Extinction rate of an epidemic with temporary immunity

Each site of an infinite chain is empty (0) or holds a particle (infected, I, or recovered and immune, R). Strings of adjacent sites change as follows:
I → R at rate 1
R → 0 at rate 1.5
I0 → II and 0I → II at rate 0.75 each
I → 0 at rate 1
R → I at rate 1
Bound the gap α above the empty state: the supremum of the rates at which the mean particle number decays exponentially from every finite start.

Bounds are rounded outwards (lower ones down, upper ones up). Percentages come from the printed bounds.

Let [w] count the occurrences of a pattern w, with * for any site, and let a prime denote the expected rate of change. Empty sites can be eliminated, as in [I0] = [I] − [II] − [IR]. Then
[I]′ = −0.5[I] + [R] − 1.5[II] − 0.75[IR] − 0.75[RI]
[R]′ = [I] − 2.5[R]
[II]′ = 1.5[I] − 5.5[II] + 0.25[IR] + 0.25[RI] + 1.5[I*I] − 1.5[III] − 1.5[IRI]
[IR]′ = [II] − 4.5[IR] + [RR] + 0.75[I*R] − 0.75[IIR] − 0.75[IRR]
[RI]′ = [II] − 4.5[RI] + [RR] + 0.75[R*I] − 0.75[RII] − 0.75[RRI]
[RR]′ = [IR] + [RI] − 5[RR]

Lower bounds. These equations need not close. It is enough to find a combination F, at least a multiple of the particle number, with F′ ≤ −γF in every finite configuration; then α ≥ γ.
- F = 12[I] + 5[R] has F′ = −[I] − 0.5[R] − 18[II] − 9[IR] − 9[RI]. On the configurations I, R, II, IR, RI, RR, −F′/F is 0.083, 0.100, 0.833, 0.618, 0.618, 0.100. In general −F′ − 0.083F = 0.004[I] + 0.085[R] + 18[II] + 9[IR] + 9[RI] ≥ 0, so α ≥ 0.083.
- F = 30[I] + 16[R] − 12[II] − 7[IR] − 7[RI] − 3[RR] = 18[I] + 13[R] + 7[0I] + 3[0R] + 5[I0] + [IR] has F′ = −17[I] − 10[R] + 7[II] + 3[IR] + 3[RI] + [RR] − 18[I*I] − 5.25[I*R] + 18[III] + 5.25[IIR] + 18[IRI] + 5.25[IRR] − 5.25[R*I] + 5.25[RII] + 5.25[RRI]. On the configurations I, R, II, IR, RI, RR, −F′/F is 0.57, 0.63, 0.56, 0.62, 0.62, 0.66. In general −F′ − 0.55F = 0.1[I] + 1.2[R] + 0.4[I0] + 1.25[IR] + 0.85[RI] + 0.65[RR] + 18[I0I] + 5.25[I0R] + 5.25[R0I] ≥ 0, so α ≥ 0.55.

Upper bounds. Ending the process once its particles span more than 2 sites only speeds the decay. The shapes I, R, II, IR, RI, RR then have the generator G = [[−3.5,1,1.5,0,0,0], [1,−2.5,0,0,0,0], [2,0,−5.5,1,1,0], [1.5,1,1,−5.25,0,1], [1.5,1,1,0,−5.25,1], [0,3,0,1,1,−5]]. The vector f = (39, 31, 39, 44, 44, 48) has −Gf = (47, 38.5, 48.5, 54.5, 54.5, 59) ≤ 1.25f, so α ≤ 1.25. Widths 1, 2, 3, 5, 7 with f optimized give 1.89, 1.23, 0.897, 0.680, 0.629 (the last in 2 s).

An F with F′ ≥ −γF likewise gives α ≤ γ. Linear programs over the patterns up to each length, verified in integers, give:
length | α ≥ | α ≤ | seconds
1 | 0.0857 | 1.22 | 0.2
2 | 0.585 | 0.816 | 0.2
3 | 0.606 | 0.698 | 0.3
4 | 0.610 | 0.652 | 0.7
5 | 0.610 | 0.631 | 8

So 0.610 ≤ α ≤ 0.629, a width of 3.0% of the upper bound. Counts of single sites reach 14% of the upper bound.